Temple and Schur bounds for Cr₄ as a butterfly

All 4 sites are Cr³⁺ (s = 3/2). H = Σ J Sᵢ·Sⱼ over 5 bonds (model values, cm⁻¹):
J = 10 on 1–2
J = 6 on 1–4, 2–3, 2–4
J = 5 on 1–3
Bound E(S), the lowest energy of total spin S, and find the ground state's spin.

Bounds are rounded outwards (lower ones down, upper ones up), and the terms of Schur's sum are rounded up. Errors and differences come from the printed numbers.

With S(…) summing spins, H is H₀ = 10 S₁·S₂ + 6 S(1,2)·S(3,4) plus V = −S₁·S₃. If S(1,2) and S(3,4) have spins a and b, H₀ has Kambe's levels ε = 2 a(a+1) − 3 b(b+1) + 3 S(S+1) − 37.5. Also −S₁·S₃ ≥ −(3/2)×(3/2) = −2.25.

By Weyl, a sector's nth level is at least its nth ε − 2.25; ρ is this bound for n = 2. Its first Kambe state has ⟨H⟩ = η ≥ E, where each bond of V adds J × projection factors × the dot product of the groups it joins. V's squared elements w to other states follow from 6j symbols, and only nonzero ones are listed. Temple gives E ≥ η − Σw/(ρ − η) if η < ρ. The Schur complement gives E ≥ L if L < ρ and Σ w/(ε − 2.25 − L) ≤ η − L.

S = 1, 9 multiplets: (a, b) = (2, 3) at ε = −55.5, (1, 2) at −45.5, (3, 3) at −43.5, (0, 1) at −37.5, …
  η = −55.5 − 1×(1/2)×(1/2)×(−8) = −53.5, and ρ = −47.75.
  To (1, 2) at −45.5: w = 63/50 = 1.26
  To (3, 3) at −43.5: w = 1/4 = 0.25
  To (2, 2) at −37.5: w = 7/40 = 0.175
  To (3, 2) at −25.5: w = 1/400 = 0.0025
  Temple: E ≥ −53.5 − 1.6875/5.75 ≥ −53.794.
  Schur: L = −53.754 works, as 1.26/6.004 + 0.25/8.004 + 0.175/14.004 + 0.0025/26.004 ≤ 0.2099 + 0.0313 + 0.0125 + 0.0001 = 0.2538 ≤ 0.254.

S = 2, 11 multiplets: (a, b) = (1, 3) at ε = −51.5, (2, 3) at −43.5, (0, 2) at −37.5, (1, 2) at −33.5, …
  η = −51.5 − 1×(1/2)×(1/2)×(−4) = −50.5, and ρ = −45.75.
  To (2, 3) at −43.5: w = 6/5 = 1.2
  To (0, 2) at −37.5: w = 21/16 = 1.3125
  To (1, 2) at −33.5: w = 7/40 = 0.175
  To (2, 2) at −25.5: w = 3/50 = 0.06
  Temple: E ≥ −50.5 − 2.7475/4.75 ≥ −51.079.
  Schur: L = −50.867 works, as 1.2/5.117 + 1.3125/11.117 + 0.175/15.117 + 0.06/23.117 ≤ 0.2346 + 0.1181 + 0.0116 + 0.0026 = 0.3669 ≤ 0.367.

S = 0, 4 multiplets: (a, b) = (3, 3) at ε = −49.5, (2, 2) at −43.5, (1, 1) at −39.5, (0, 0) at −37.5.
  η = −49.5 − 1×(1/2)×(1/2)×(−12) = −46.5, and ρ = −45.75.
  To (2, 2) at −43.5: w = 63/80 = 0.7875
  Temple: E ≥ −46.5 − 0.7875/0.75 ≥ −47.550.
  Schur: L = −47.089 works, as 0.7875/1.339 ≤ 0.5882 ≤ 0.589.

Diagonalization certifies −53.680214 ≤ E(1) ≤ −53.680213. Errors from that upper end, relative to η − E ≈ −53.5 + 53.680213 = 0.180213, with Schur and Ritz keeping the lowest Kambe states exactly:
  Weyl: ≥ −57.75 (2258%)
  Temple: ≥ −53.794 (63%)
  1 state: ≥ −53.754 (41%), ≤ −53.5 (100%)
  2 states: ≥ −53.694 (7.7%), ≤ −53.641 (22%)
  3 states: ≥ −53.6844 (2.3%), ≤ −53.660 (11%)
  5 states: ≥ −53.68032 (0.059%), ≤ −53.67953 (0.38%)
  7 states: ≥ −53.680216 (<0.01%), ≤ −53.680204 (<0.01%)
With the true second level, about −45.030, in place of ρ, Temple's formula would give −53.5 − 1.6875/8.47 ≈ −53.699, an error of 10%.

For other spins Weyl gives E(3) ≥ −39.75 from (0, 3), E(4) ≥ −11.75 from (1, 3), E(5) ≥ 26.25 from (2, 3), and no less for the rest. So S = 1 is lowest, by between −50.867 + 53.680213 = 2.813213 and −50.5 + 53.680214 = 3.180214 cm⁻¹.